Which empty orbitals to use in a restricted T2′ condition

Example 1: F₂ at 1.23 Å (singlet), in cc-pVTZ

F₂, with its nuclei 1.23 Å apart along z. We keep 14 electrons in 58 localized RHF/cc-pVTZ orbitals, and freeze 4 core electrons. Filled in Hartree–Fock: 1 = s(F1), 2 = px(F1), 3 = py(F1), 4 = σ(F1–F2), 5 = s(F2), 6 = px(F2), 7 = py(F2). Empty: 8 = σ*(F1–F2). Outer (empty, and beyond the valence shells): 9–33 = s, s′, px, py, pz, px′, py′, pz′, dxy, dyz, dz², dxz, dx²−y², dxy′, dyz′, dz²′, dxz′, dx²−y²′, f−3, f−2, f−1, f+0, f+1, f+2, f+3 on F1; 34–58 = s, s′, px, py, pz, px′, py′, pz′, dxy, dyz, dz², dxz, dx²−y², dxy′, dyz′, dz²′, dxz′, dx²−y²′, f−3, f−2, f−1, f+0, f+1, f+2, f+3 on F2.

H is the Hamiltonian in these orbitals, defined by its integrals rounded to doubles, and E₀ is its lowest singlet energy, in this finite basis and not the continuum. Energies are in millihartree, measured from the Hartree–Fock energy, rounded to −198.74561 hartree. Hartree–Fock means the solution that our iterations reach, which need not be the lowest. Bounds are proved, rounding errors included, and other numbers are only computed. The bounds are rounded outwards, and the windows between them come from the printed numbers. A solve can stop short of its optimum, usually by under 0.1 millihartree, so two solves of the same program can differ slightly.

A lower bound L comes from a semidefinite program that writes H − L as a sum of squares, plus terms that vanish at this electron number and spin. The P, Q and G conditions supply the squares O†O in which O is a sum of terms a_p a_q (P), of terms a†_p a†_q (Q), or of terms a†_p a_q and a constant (G). The T2′ condition supplies (C + u)†(C + u) + (C + v)(C + v)†, whose three-body parts cancel. Here C is a sum of cubic terms a†_p a_q a_r, and u and v are sums of single annihilators. We use the doublet part of T2′, in which C has spin ½ and is a sum of terms E_pq a_r, where E_pq = a†_p↑ a_q↑ + a†_p↓ a_q↓. The dual program minimizes the energy over one- and two-electron density matrices that give the vanishing terms a zero mean and no allowed square a negative one. No real state need have these relaxed density matrices. A square's mean is a quadratic form in its coefficients, so each condition says that this form's matrix has no negative eigenvalue. To write it, we normal-order the terms with respect to Hartree–Fock, and count distinct products of spin-orbital operators as orthonormal.

An upper bound comes from a trial state, for which we try two or more choices of orbitals and starting point, suggested by a rough solve with T2′, and keep the most promising. Apart from the bound, we compute the state's second-order perturbation correction, from a random sample of its terms if there are too many to sum.

A selected-CI trial state of about 500,000 determinants in natural orbitals gives E₀ ≤ −509.0, and second-order perturbation theory would lower its energy by 13.7. P, Q and G give E₀ ≥ −625.3, so the window between the bounds is 116.3 wide.

The whole T2′ matrix has rows for 58³ = 195112 index triples pqr. To keep it small, we allow only the triples with at least two indices among the 7 occupied orbitals and k of the 51 empty ones, with any u and v. Rotating the empty orbitals among themselves changes neither E₀ nor the bound from P, Q and G, but it does change this restricted bound. So we compare several ways to choose and order them. For each we list the first few by their main components, with their Fock energies and their occupations in the trial state, which has 0.192 electrons in all the empty orbitals. Then for each k we give the share of those electrons that the k orbitals hold, from their unrounded occupations, and the lowest and fifth-lowest eigenvalues of the restricted matrix at the relaxed density matrices of P, Q and G. These are in thousandths. A negative eigenvalue is a violation, and any above −0.05 is shown as 0.

Canonical orbitals diagonalize the spin-averaged Fock matrix, lowest first.
number | main components | Fock energy | occupation
1 | 0.97 σ*(F1–F2) | 272 | 0.052
2 | 0.66 outer pz(F1) + 0.66 outer pz(F2) | 834 | 0.015
3 | 0.70 outer px(F1) + 0.70 outer px(F2) | 874 | 0.013
4 | 0.70 outer py(F1) + 0.70 outer py(F2) | 874 | 0.013
5 | 0.64 outer pz(F2) − 0.64 outer pz(F1) | 948 | 0.005
6 | 0.69 outer px(F2) − 0.69 outer px(F1) | 1002 | 0.009
7 | 0.69 outer py(F2) − 0.69 outer py(F1) | 1002 | 0.009
8 | 0.63 outer s(F1) + 0.63 outer s(F2) | 1146 | 0.007
9 | 0.61 outer s(F2) − 0.61 outer s(F1) + 0.29 outer dz²(F2) | 1821 | 0.004
10 | 0.67 outer dxz(F1) − 0.67 outer dxz(F2) | 1912 | 0.006
Restricted to the first k of these:
k | triples | share of the electrons | lowest eigenvalue | fifth | E₀ ≥ | gain
4 | 18392 | 49% | −10.8 | −7.9 | −555.6 | 69.7
10 | 40460 | 70% | −13.9 | −10.5 | −542.4 | 82.9
17 | 72576 | 85% | −16.5 | −12.7 | −530.2 | 95.1
22 | 97556 | 91% | −17.1 | −13.0 | −527.5 | 97.8
29 | 132192 | 94% | −17.5 | −13.2 | −525.9 | 99.4

Localized orbitals are those listed above, valence before outer, and then by falling occupation in the trial state.
number | main components | Fock energy | occupation
1 | σ*(F1–F2) | 331 | 0.061
2 | outer px(F2) | 1017 | 0.010
3 | outer py(F2) | 1017 | 0.010
4 | outer py(F1) | 1017 | 0.010
5 | outer px(F1) | 1017 | 0.010
6 | outer s(F2) | 1919 | 0.007
7 | outer s(F1) | 1919 | 0.007
8 | outer dxz(F2) | 2993 | 0.005
9 | outer dyz(F2) | 2993 | 0.005
10 | outer dxz(F1) | 2993 | 0.005
Restricted to the first k of these:
k | triples | share of the electrons | lowest eigenvalue | fifth | E₀ ≥ | gain
4 | 18392 | 48% | −10.8 | −7.7 | −555.1 | 70.2
10 | 40460 | 67% | −14.2 | −10.7 | −541.4 | 83.9
17 | 72576 | 83% | −16.1 | −12.6 | −531.1 | 94.2
22 | 97556 | 92% | −16.9 | −12.9 | −527.8 | 97.5
29 | 132192 | 96% | −17.5 | −13.3 | −525.8 | 99.5

Bare-core orbitals diagonalize the one-electron Hamiltonian in the field of just the nuclei and any frozen core, lowest first.
number | main components | Fock energy | occupation
1 | 0.93 σ*(F1–F2) | 698 | 0.061
2 | 0.42 outer dyz(F1) − 0.42 outer dyz(F2) − 0.41 outer py(F1) | 2191 | 0.014
3 | 0.42 outer dxz(F1) − 0.42 outer dxz(F2) − 0.41 outer px(F1) | 2191 | 0.014
4 | 0.50 outer s(F1) + 0.50 outer s(F2) − 0.35 outer pz(F2) | 2481 | 0.005
5 | 0.59 outer dz²(F1) + 0.59 outer dz²(F2) − 0.27 outer pz′(F1) | 2619 | 0.005
6 | 0.53 outer dxz(F1) − 0.53 outer dxz(F2) + 0.40 outer px(F1) | 2000 | 0.008
7 | 0.53 outer dyz(F1) − 0.53 outer dyz(F2) + 0.40 outer py(F1) | 2000 | 0.008
8 | 0.49 outer py(F2) − 0.49 outer py(F1) + 0.44 outer py′(F2) | 2308 | 0.010
9 | 0.49 outer px(F2) − 0.49 outer px(F1) + 0.44 outer px′(F2) | 2308 | 0.010
10 | 0.69 outer dx²−y²(F1) + 0.69 outer dx²−y²(F2) | 2245 | 0.005
Restricted to the first k of these:
k | triples | share of the electrons | lowest eigenvalue | fifth | E₀ ≥ | gain
4 | 18392 | 48% | −11.8 | −8.4 | −553.9 | 71.4
10 | 40460 | 72% | −15.6 | −11.3 | −538.9 | 86.4
17 | 72576 | 91% | −17.2 | −12.8 | −528.8 | 96.5
22 | 97556 | 94% | −17.5 | −13.1 | −526.6 | 98.7
29 | 132192 | 97% | −17.7 | −13.4 | −525.4 | 99.9

MP2 natural orbitals diagonalize the density matrix of MP2's double excitations, most occupied first.
number | main components | Fock energy | occupation
1 | 0.97 σ*(F1–F2) | 426 | 0.065
2 | 0.60 outer py(F1) + 0.60 outer py(F2) + 0.31 outer py′(F1) | 1538 | 0.016
3 | 0.60 outer px(F2) + 0.60 outer px(F1) + 0.31 outer px′(F1) | 1538 | 0.016
4 | 0.58 outer px(F2) − 0.58 outer px(F1) − 0.38 outer px′(F1) | 1739 | 0.011
5 | 0.58 outer py(F2) − 0.58 outer py(F1) − 0.38 outer py′(F1) | 1739 | 0.011
6 | 0.63 outer s(F2) + 0.63 outer s(F1) + 0.25 outer pz(F2) | 1684 | 0.009
7 | 0.54 outer s(F1) − 0.54 outer s(F2) − 0.34 outer pz(F1) | 1990 | 0.007
8 | 0.68 outer dxz(F1) − 0.68 outer dxz(F2) | 2389 | 0.006
9 | 0.68 outer dyz(F1) − 0.68 outer dyz(F2) | 2389 | 0.006
10 | 0.56 outer dz²(F1) + 0.56 outer dz²(F2) + 0.33 outer pz(F1) | 2020 | 0.005
Restricted to the first k of these:
k | triples | share of the electrons | lowest eigenvalue | fifth | E₀ ≥ | gain
4 | 18392 | 56% | −11.0 | −8.7 | −553.2 | 72.1
10 | 40460 | 79% | −15.7 | −11.6 | −539.2 | 86.1
17 | 72576 | 93% | −17.1 | −12.9 | −528.5 | 96.8
22 | 97556 | 96% | −17.5 | −13.2 | −526.4 | 98.9
29 | 132192 | 97% | −17.7 | −13.5 | −525.1 | 100.2

All triples give E₀ ≥ −523.6, a window of 14.6, which is a gain of 101.7. As shares of that gain:
k | share of the triples | best orbitals | worst
4 | 9.4% | MP2 natural, 71% | canonical, 69%
10 | 21% | bare-core, 85% | canonical, 82%
17 | 37% | MP2 natural, 95% | localized, 93%
22 | 50% | MP2 natural, 97% | localized, 96%
29 | 68% | MP2 natural, 99% | canonical, 98%

Example 2: ZnCl⁺ with its Zn–Cl bond stretched to 5.15 Å (singlet), in 6-31G

The definitions and methods carry over from above, with every symbol now referring to this example.

ZnCl⁺, with its Zn–Cl bond stretched from 2.06 to 5.15 Å. Its nuclei are fixed at these points, in Å:
Zn 0 0 −1.863
Cl 0 0 3.287
We keep 18 electrons in 26 localized RHF/6-31G orbitals, and freeze 28 core electrons. Filled in Hartree–Fock: 1 = dxy(Zn), 2 = dyz(Zn), 3 = dz²(Zn), 4 = dxz(Zn), 5 = dx²−y²(Zn), 6 = σ(Zn–Cl), 7 = s(Cl), 8 = px(Cl), 9 = py(Cl). Empty: 10 = pz(Zn), 11 = px(Zn), 12 = py(Zn), 13 = σ*(Zn–Cl). Outer (empty, and beyond the valence shells): 14–22 = s, px, py, pz, dxy, dyz, dz², dxz, dx²−y² on Zn; 23–26 = s, px, py, pz on Cl.

Energies are in millihartree, measured from the Hartree–Fock energy, rounded to −2236.49552 hartree.

A selected-CI trial state of about 500,000 determinants in atom-centred orbitals gives E₀ ≤ −349.6, and second-order perturbation theory would lower its energy by 0.15. P, Q and G give E₀ ≥ −376.0, so the window between the bounds is 26.4 wide.

The whole T2′ matrix has rows for 26³ = 17576 index triples pqr. To keep it small, we allow only the triples with at least two indices among the 9 occupied orbitals and k of the 17 empty ones, with any u and v. Rotating the empty orbitals among themselves changes neither E₀ nor the bound from P, Q and G, but it does change this restricted bound. So we compare several ways to choose and order them. For each we list the first few by their main components, with their Fock energies and their occupations in the trial state, which has 1.632 electrons in all the empty orbitals.

Canonical orbitals diagonalize the spin-averaged Fock matrix, lowest first.
number | main components | Fock energy | occupation
1 | 0.99 σ*(Zn–Cl) | −366 | 1.527
2 | 0.97 pz(Zn) | −141 | 0.008
3 | 0.98 py(Zn) | −141 | 0.001
4 | 0.98 px(Zn) | −141 | 0.001
5 | outer s(Zn) | 26 | 0.010
6 | 0.98 outer px(Zn) | 120 | 0.001
Restricted to the first k of these:
k | triples | share of the electrons | lowest eigenvalue | fifth | E₀ ≥ | gain
2 | 6776 | 94% | −7.9 | −5.5 | −357.0 | 19.0
3 | 7776 | 94% | −7.9 | −5.6 | −356.7 | 19.3
6 | 10800 | 95% | −8.1 | −6.3 | −355.9 | 20.1
7 | 11776 | 95% | −8.1 | −6.3 | −355.6 | 20.4
9 | 13608 | 96% | −8.6 | −7.1 | −353.4 | 22.6

Bare-core orbitals diagonalize the one-electron Hamiltonian in the field of just the nuclei and any frozen core, lowest first.
number | main components | Fock energy | occupation
1 | outer dz²(Zn) | 2174 | 0.009
2 | outer dxz(Zn) | 2175 | 0.009
3 | outer dyz(Zn) | 2175 | 0.009
4 | outer dx²−y²(Zn) | 2175 | 0.009
5 | outer dxy(Zn) | 2175 | 0.009
6 | 0.84 σ*(Zn–Cl) − 0.40 outer s(Zn) | −204 | 1.055
Restricted to the first k of these:
k | triples | share of the electrons | lowest eigenvalue | fifth | E₀ ≥ | gain
2 | 6776 | 1.1% | −4.4 | −2.9 | −365.6 | 10.4
3 | 7776 | 1.6% | −4.5 | −2.9 | −364.9 | 11.1
6 | 10800 | 67% | −6.6 | −5.0 | −355.4 | 20.6
7 | 11776 | 79% | −6.8 | −5.9 | −354.9 | 21.1
9 | 13608 | 79% | −7.4 | −6.2 | −354.1 | 21.9

MP2 natural orbitals diagonalize the density matrix of MP2's double excitations, most occupied first.
number | main components | Fock energy | occupation
1 | σ*(Zn–Cl) | −363 | 1.534
2 | outer px(Cl) | 479 | 0.005
3 | outer py(Cl) | 479 | 0.011
4 | outer dz²(Zn) | 2175 | 0.009
5 | outer dxz(Zn) | 2175 | 0.009
6 | outer dyz(Zn) | 2175 | 0.009
Restricted to the first k of these:
k | triples | share of the electrons | lowest eigenvalue | fifth | E₀ ≥ | gain
2 | 6776 | 94% | −8.2 | −5.9 | −356.7 | 19.3
3 | 7776 | 95% | −8.5 | −6.0 | −355.8 | 20.2
6 | 10800 | 97% | −8.5 | −6.0 | −354.5 | 21.5
7 | 11776 | 97% | −8.5 | −6.1 | −354.1 | 21.9
9 | 13608 | 98% | −8.9 | −6.4 | −353.1 | 22.9

Relaxed natural orbitals diagonalize the relaxed density matrix of P, Q and G, most occupied first.
number | main components | Fock energy | occupation
1 | σ*(Zn–Cl) | −364 | 1.535
2 | 0.70 outer pz(Cl) − 0.50 outer s(Zn) − 0.45 pz(Zn) | 205 | 0.016
3 | 0.96 outer s(Cl) + 0.27 outer pz(Cl) | 392 | 0.007
4 | outer px(Cl) | 481 | 0.005
5 | outer py(Cl) | 481 | 0.011
6 | 0.97 outer dz²(Zn) | 2172 | 0.009
Restricted to the first k of these:
k | triples | share of the electrons | lowest eigenvalue | fifth | E₀ ≥ | gain
2 | 6776 | 95% | −8.4 | −6.4 | −356.6 | 19.4
3 | 7776 | 95% | −8.7 | −6.6 | −355.0 | 21.0
6 | 10800 | 97% | −9.6 | −7.2 | −353.9 | 22.1
7 | 11776 | 97% | −9.6 | −7.3 | −353.4 | 22.6
9 | 13608 | 99% | −9.6 | −7.3 | −352.7 | 23.3

Excess orbitals diagonalize the relaxed density matrix of P, Q and G minus the trial state's, largest first.
number | main components | Fock energy | occupation
1 | outer px(Cl) | 479 | 0.005
2 | 0.97 outer s(Cl) | 360 | 0.008
3 | 0.90 pz(Zn) − 0.42 outer pz(Zn) | −40 | 0.010
4 | 0.89 py(Zn) − 0.46 outer py(Zn) | −39 | 0.003
5 | 0.88 px(Zn) − 0.46 outer px(Zn) | −37 | 0.003
6 | 0.91 outer pz(Cl) − 0.30 outer s(Zn) | 401 | 0.013
Restricted to the first k of these:
k | triples | share of the electrons | lowest eigenvalue | fifth | E₀ ≥ | gain
2 | 6776 | 0.8% | −6.7 | −4.3 | −363.6 | 12.4
3 | 7776 | 1.4% | −7.2 | −4.6 | −362.2 | 13.8
6 | 10800 | 2.5% | −8.7 | −6.1 | −356.5 | 19.5
7 | 11776 | 3.9% | −8.9 | −6.3 | −355.1 | 20.9
9 | 13608 | 5.0% | −8.9 | −6.6 | −353.8 | 22.2

All triples give E₀ ≥ −351.5, a window of 1.9, which is a gain of 24.5. As shares of that gain:
k | share of the triples | best orbitals | worst
2 | 39% | relaxed natural, 79% | bare-core, 42%
3 | 44% | relaxed natural, 86% | bare-core, 45%
6 | 61% | relaxed natural, 90% | excess, 80%
7 | 67% | relaxed natural, 92% | canonical, 83%
9 | 77% | relaxed natural, 95% | bare-core, 89%